Closed-form bounds for an acyclic C₁₂H₁₄ hydrocarbon in the Hubbard model

The molecule is C₁₂H₁₄, with the SMILES C=CC=CC(=C)C(C=C)=CC=C. Its 12 carbons, numbered in that order, have one π orbital each, and the 11 bonds are 1–2–3–4–5–6, 7–8–9, 10–11–12, 5–7 and 7–10. The Hamiltonian is H = −t Σ hᵢⱼ + U Σ nᵢ↑nᵢ↓, where hᵢⱼ = Σσ (c†ᵢσ cⱼσ + h.c.) hops along a bond. Here t = 1 and U = 8, so energies are in units of t.

We bracket E₀, the lowest energy of this finite lattice model with 12 π electrons, from the bond graph and its spectrum. Working figures are rounded, while bounds come from interval arithmetic.

Bounds are rounded outwards (lower ones down, upper ones up), and working figures to the nearest. Gaps and percentages come from the printed bounds, and a percentage after “at least” is rounded down.

The graph is bipartite, with the six atoms 1, 3, 5, 8, 10 and 12 on one sublattice and six on the other, so by Lieb's theorem the ground state has spin 0. Its adjacency matrix A has no zero eigenvalues, and the eigenvalues are ±x, where y = x² solves y⁶ − 11y⁵ + 43y⁴ − 74y³ + 55y² − 14y + 1 = 0. So x = 2.16725, 1.67830, 1.34275, 1.13582, 0.52459 and 0.34363. Dropping the repulsion gives E₀ ≥ −2Σx ≥ −14.385.

Langer and Mattis's bound splits H − 24 by spin, into two copies of Tσ + 2Σsᵢ(nᵢσ − ½), where Tσ is one spin's hopping and sᵢ = 2nᵢ,−σ − 1 = ±1 is conserved. With s the diagonal matrix of those signs, each is at least −½tr√(A² + 4 − 2(As + sA)). Changing sign on one sublattice reverses only the last term, so by concavity it can be dropped:
E₀ ≥ 24 − tr√(A² + 4) ≈ 24 − 2(2.9491 + 2.6109 + 2.4089 + 2.3000 + 2.0677 + 2.0293) = −4.7318, and the certified bound is E₀ ≥ −4.732.

Counting closed walks avoids the eigenvalues. From tr A² = 22, Jensen's inequality gives E₀ ≥ 24 − 12√(11/6 + 4) ≥ −4.983. The graph has 11 bonds, 12 two-bond paths, 13 three-bond paths and two three-armed stars, so tr A⁴ = 2×11 + 4×12 = 70 and tr A⁶ = 2×11 + 12×12 + 6×13 + 12×2 = 268. The Gauss rule with these moments of y = x² has nodes at the roots of 89y² − 419y + 249, 0.6977 and 4.0102, with weights 7.8859 and 4.1141. It can only overestimate √(y + 4), whose fourth derivative is negative, so E₀ ≥ −4.736, which recovers 98% of the 0.251 that Jensen lost.

For upper bounds, let the two spins fill the negative levels of −A with opposite staggered potentials ±Δ. At Δ = 3.8, with ω = √(x² + Δ²), each eigenvalue ±x contributes −x²/ω to the hopping energy and Δ/ω to the total staggered moment.

x | eigenvalues | ω | x²/ω | Δ/ω
2.16725 | 2 | 4.37458 | 1.07370 | 0.86865
1.67830 | 2 | 4.15412 | 0.67805 | 0.91475
1.34275 | 2 | 4.03026 | 0.44736 | 0.94287
1.13582 | 2 | 3.96612 | 0.32528 | 0.95812
0.52459 | 2 | 3.83604 | 0.07174 | 0.99060
0.34363 | 2 | 3.81551 | 0.03095 | 0.99594

The hopping energy is −5.25416, and the moment per atom is m = 0.945155. Each atom's double occupancy is (1 − mᵢ²)/4, and uneven moments only lower the total, so this spin-density wave's repulsion is at most 24(1 − m²) ≈ 2.56037, and E₀ ≤ −2.693. A self-consistent unrestricted determinant reaches −2.703, with |n↑ − n↓| = 0.97 (1, 6, 9, 12), 0.94 (2, 3, 4, 8, 10, 11) and 0.91 (5, 7) on the atoms in brackets.

A product of singlets puts the two-electron ground state on 1–2, 3–4, 5–6, 7–10, 8–9 and 11–12 (4 − √20 = −0.4721 each). The other five bonds average to zero, so E₀ ≤ −2.832.

With the product of singlets, −4.732 ≤ E₀ ≤ −2.832, a gap of 67% of that state's binding energy from separate atoms. A Lanczos vector over 853,776 determinants reaches −3.707, so at least 46% of that gap is on the upper side. The ground state is also a trial state at any other U′, with energy E₀ + (U′ − 8)D, where D = Σ⟨nᵢ↑nᵢ↓⟩. Langer and Mattis's bound is −6.961 at U′ = 4.5 and −2.485 at U′ = 17, so (−2.485 + 3.707)/9 ≤ D ≤ (−3.707 + 6.961)/3.5. The mean double occupancy D/12 therefore lies between 0.011 and 0.078.